E⊗e Jahn–Teller model with spin–orbit splitting and split frequencies: third level of a sector

A doublet (σz = ±1, σ₊ = σ₋† = |↑⟩⟨↓|) couples to the two circular components a and b of an untruncated vibration. In units of a's quantum,
H = a†a + 0.5b†b + 0.1σz + 0.8(aσ₊ + a†σ₋) + 0.8(b†σ₊ + bσ₋).
Enclose the third-lowest eigenvalue E among the states that H connects to |0,0,↓⟩ (no quanta in a, none in b).

Bounds are rounded outwards (lower ones down, upper ones up). Gaps come from the printed numbers.

aσ₊ annihilates |0,0,↓⟩, and b†σ₊ and a†σ₋ alternately generate |0,0,↓⟩, |0,1,↑⟩, |1,1,↓⟩, |1,2,↑⟩, |2,2,↓⟩, …. In this chain d(n) = ⟨n|H|n⟩ and β(n) = ⟨n−1|H|n⟩², counting sites from 0.
|j,j,↓⟩: d(2j) = j + 0.5j − 0.1 = 1.5j − 0.1, β(2j) = 0.64j.
|j,j+1,↑⟩: d(2j+1) = j + 0.5(j+1) + 0.1 = 1.5j + 0.6, β(2j+1) = 0.64(j+1).
Thus d = −0.1, 0.6, 1.4, 2.1, 2.9, 3.6, 4.4, 5.1, … and β = 0, 0.64, 0.64, 1.28, 1.28, 1.92, 1.92, 2.56, ….

For any weight q > 0, a link can lower the energy by at most qψ(n)² + (β/q)ψ(n−1)², by a completed square. So H ≥ diag R, with R(n) = d(n) − q(n) − β(n+1)/q(n+1) and q(0) = 0. For the tail, q(2j) = 0.64j and q(2j+1) = 0.5(j+1) give
R(2j) = 1.5j − 0.1 − 0.64j − 1.28 = 0.86j − 1.38,
R(2j+1) = 1.5j + 0.6 − 0.5(j+1) − 1 = j − 0.9.
Beyond site 9, R(n) ≥ R(10) = 2.92 ≥ x = 1.006, so there the pivots of H − x, eliminated inwards by p(n) = d(n) − x − β(n+1)/p(n+1), are at least q(n). From q(10) = 3.2, rounding down:
p(9): 5.594 − 3.2/3.2 → 4.594
p(8): 4.894 − 3.2/4.594 → 4.197
p(7): 4.094 − 2.56/4.197 → 3.484
p(6): 3.394 − 2.56/3.484 → 2.659
p(5): 2.594 − 1.92/2.659 → 1.871
p(4): 1.894 − 1.92/1.871 → 0.867
p(3): 1.094 − 1.28/0.867 → −0.383
p(2): 0.394 + 1.28/0.383 → 3.736
p(1): −0.406 − 0.64/3.736 → −0.578
p(0): −1.106 + 0.64/0.578 → 0.001
With two negative pivots, Sylvester's law of inertia allows at most two levels below x, so E ≥ 1.006.

Cutting the chain after site 9 can only raise each level (Ritz). At x = 1.008, rounding up:
p(9): 5.592 → 5.592
p(8): 4.892 − 3.2/5.592 → 4.32
p(7): 4.092 − 2.56/4.32 → 3.5
p(6): 3.392 − 2.56/3.5 → 2.661
p(5): 2.592 − 1.92/2.661 → 1.871
p(4): 1.892 − 1.92/1.871 → 0.866
p(3): 1.092 − 1.28/0.866 → −0.386
p(2): 0.392 + 1.28/0.386 → 3.709
p(1): −0.408 − 0.64/3.709 → −0.58
p(0): −1.108 + 0.64/0.58 → −0.004
Three are negative, so E < 1.008.

Likewise, with more digits and enough sites to converge, for levels 1 to 4:
level | uncoupled | lower | upper
1 | −0.1 | −0.7601 | −0.7600
2 | 0.6 | 0.1789 | 0.1790
3 | 1.4 | 1.0068 | 1.0069
4 | 2.1 | 1.6492 | 1.6493
Levels 3 and 4 stay at least 0.642 apart.

Levels 2 to 4 have the mean spacing D ≈ 0.735. Each row is a separate certificate, whose pivots keep more digits than the worked ones.
last site kept | lower (pivots) | upper (chain cut there) | gap/D | time
2 | 0.10 (tail) | 2.00 | 2.6 | 5 ms
3 | 0.34 (tail) | 1.39 | 1.4 | 4 ms
5 | 0.96 | 1.07 | 0.15 | 4 ms
7 | 1.0036 | 1.0102 | 0.0090 | 3 ms
10 | 1.006856 | 1.006872 | 2.2e-5 | 4 ms
12 | 1.006865450 | 1.006865547 | 1.3e-7 | 4 ms
(tail): set by the least R further out.

The uncertified eigenvector's largest weights are 32% on |0,1,↑⟩, 22% on |2,2,↓⟩ and 17% on |0,0,↓⟩, with ⟨a†a⟩ ≈ 0.933, ⟨b†b⟩ ≈ 1.50 and ⟨σz⟩ ≈ 0.140.